LiH³⁺ in a hard spheroid

Let r₁ and r₂ be the distances from z = −1.5 and z = 1.5 on the axis. An electron is kept to r₁ + r₂ < 9, with ψ = 0 on the boundary and H = −½∇² − 1/r₁ − 3/r₂, in atomic units. Enclose E, the lowest level with L_z = 1, in the 3D continuum.

Bounds are rounded outwards (lower ones down, upper ones up), as are the least and greatest ratios before they are added. Gaps come from the printed numbers.

Removing the wall and merging the charges gives E ≥ −2.

With ξ, η = (r₁ ± r₂)/3 and ψ = (x + iy) f(ξ)g(η), 2r₁r₂(H − ε)ψ/ψ = α(ξ) + β(η), where
  αf = (1 − ξ²)f″ − 4ξf′ − (4.5εξ² + 12ξ)f,
  βg = (η² − 1)g″ + 4ηg′ + (4.5εη² − 6η)g.
For positive f and g that vanish at the wall, min α + min β ≥ 0 proves E ≥ ε, and max α + max β ≤ 0 proves E ≤ ε, since (H − ε)ψ/ψ then has one sign (Barta). Put ξ = 1 + 2t in f and η = 1 − 2t in g, with derivatives in t from now on. When a quotient's numerator and denominator are expanded in t^j(1 − t)^(n − j), it is a weighted mean of the ratios of their coefficients.

At ε = −1.8:
  αf = −(t + t²)f″ − (2 + 4t)f′ − (3.9 − 8.4t − 32.4t²)f, and a finite α needs f″(1) = −3f′(1),
  f = (1 − t)(60 − 238t + 442t² − 475t³ + 306t⁴ − 110t⁵ + 17t⁶) = 60 − 298t + 680t² − 917t³ + 781t⁴ − 416t⁵ + 127t⁶ − 17t⁷,
  α = (362 − 859.8t + 133t² + 652.1t³ + 2547.4t⁴ − 7674.6t⁵ + 7734.1t⁶ − 3421.2t⁷ + 550.8t⁸)/(60 − 238t + 442t² − 475t³ + 306t⁴ − 110t⁵ + 17t⁶),
  with ratios 362/60 ≈ 6.033, 2036.2/242 ≈ 8.414, 4250.4/456 ≈ 9.321, 3666.3/539 ≈ 6.802, 3049.9/431 ≈ 7.076, 1875/234 ≈ 8.013, 590.9/85 ≈ 6.952, 148.7/19 ≈ 7.826, 23.8/2 ≈ 11.900.
  βg = −(t − t²)g″ − (2 − 4t)g′ − (14.1 − 44.4t + 32.4t²)g,
  g = 28 − 114t + 222t² − 256t³ + 181t⁴ − 73t⁵ + 13t⁶,
  β = (−166.8 + 1062.6t − 3807t² + 8932t³ − 13853.3t⁴ + 13894.1t⁵ − 8586.9t⁶ + 2942.4t⁷ − 421.2t⁸)/(28 − 114t + 222t² − 256t³ + 181t⁴ − 73t⁵ + 13t⁶),
  with ratios −166.8/28 ≈ −5.957, −271.8/110 ≈ −2.471, −1039.2/208 ≈ −4.996, −936.2/250 ≈ −3.745, −783.3/201 ≈ −3.897, −488.9/109 ≈ −4.485, −165.2/40 ≈ −4.130, −40.5/9 ≈ −4.500, −4.1/1 ≈ −4.100.
Since 6.03 − 5.96 > 0, E ≥ −1.8.

At ε = −1.1:
  αf = −(t + t²)f″ − (2 + 4t)f′ − (7.05 + 4.2t − 19.8t²)f,
  f = (1 − t)(21 − 55t + 68t² − 47t³ + 18t⁴ − 3t⁵) = 21 − 76t + 123t² − 115t³ + 65t⁴ − 21t⁵ + 3t⁶,
  α = (3.95 + 17.55t + 35.4t² − 405.25t³ + 864.9t⁴ − 823.05t⁵ + 369t⁶ − 59.4t⁷)/(21 − 55t + 68t² − 47t³ + 18t⁴ − 3t⁵),
  with ratios 3.95/21 ≈ 0.188, 45.2/92 ≈ 0.491, 223.65/179 ≈ 1.249, 173.25/203 ≈ 0.853, 87.15/145 ≈ 0.601, 40.35/65 ≈ 0.621, 6.55/17 ≈ 0.385, 3.1/2 ≈ 1.550.
  βg = −(t − t²)g″ − (2 − 4t)g′ − (10.95 − 31.8t + 19.8t²)g,
  g = 17 − 49t + 64t² − 46t³ + 18t⁴ − 3t⁵,
  β = (−88.15 + 497.15t − 1403.6t² + 2321.1t³ − 2333.1t⁴ + 1396.05t⁵ − 451.8t⁶ + 59.4t⁷)/(17 − 49t + 64t² − 46t³ + 18t⁴ − 3t⁵),
  with ratios −88.15/17 ≈ −5.185, −119.9/70 ≈ −1.713, −271.85/127 ≈ −2.141, −324.9/134 ≈ −2.425, −226.95/89 ≈ −2.550, −106.55/37 ≈ −2.880, −26.75/9 ≈ −2.972, −2.95/1 ≈ −2.950.
Since 1.55 − 1.71 < 0, E ≤ −1.1.

Polynomials fitted to flatten α and β do better, and are checked exactly. Numerical solutions guide the fits and each ε. The ranges are taken at ε ≈ E, and gaps are relative to the free level's binding 9/8 for charge 3. Degrees 2, 3 and 4 gave no enclosure.
degree | range of α | range of β | lower | upper | relative gap | seconds
6 | 0.69 | 0.085 | −1.53 | −1.38 | 0.13 | 0.2
8 | 0.014 | 0.0027 | −1.4271 | −1.4247 | 0.0021 | 0.2
11 | 1.2e-4 | 5.7e-6 | −1.425816 | −1.425799 | 1.5e-5 | 0.2
15 | 1.7e-7 | 4.6e-10 | −1.425807997 | −1.425807973 | 2.1e-8 | 0.3
α and β approach the separation constants 3.852 and −3.852 (uncertified).

Scaling the wall and both foci together:
focus's z | lower | upper
1.05 | −1.4342 | −1.4341
1.35 | −1.4415 | −1.4414
1.5 | −1.4259 | −1.4258
2.1 | −1.3558 | −1.3557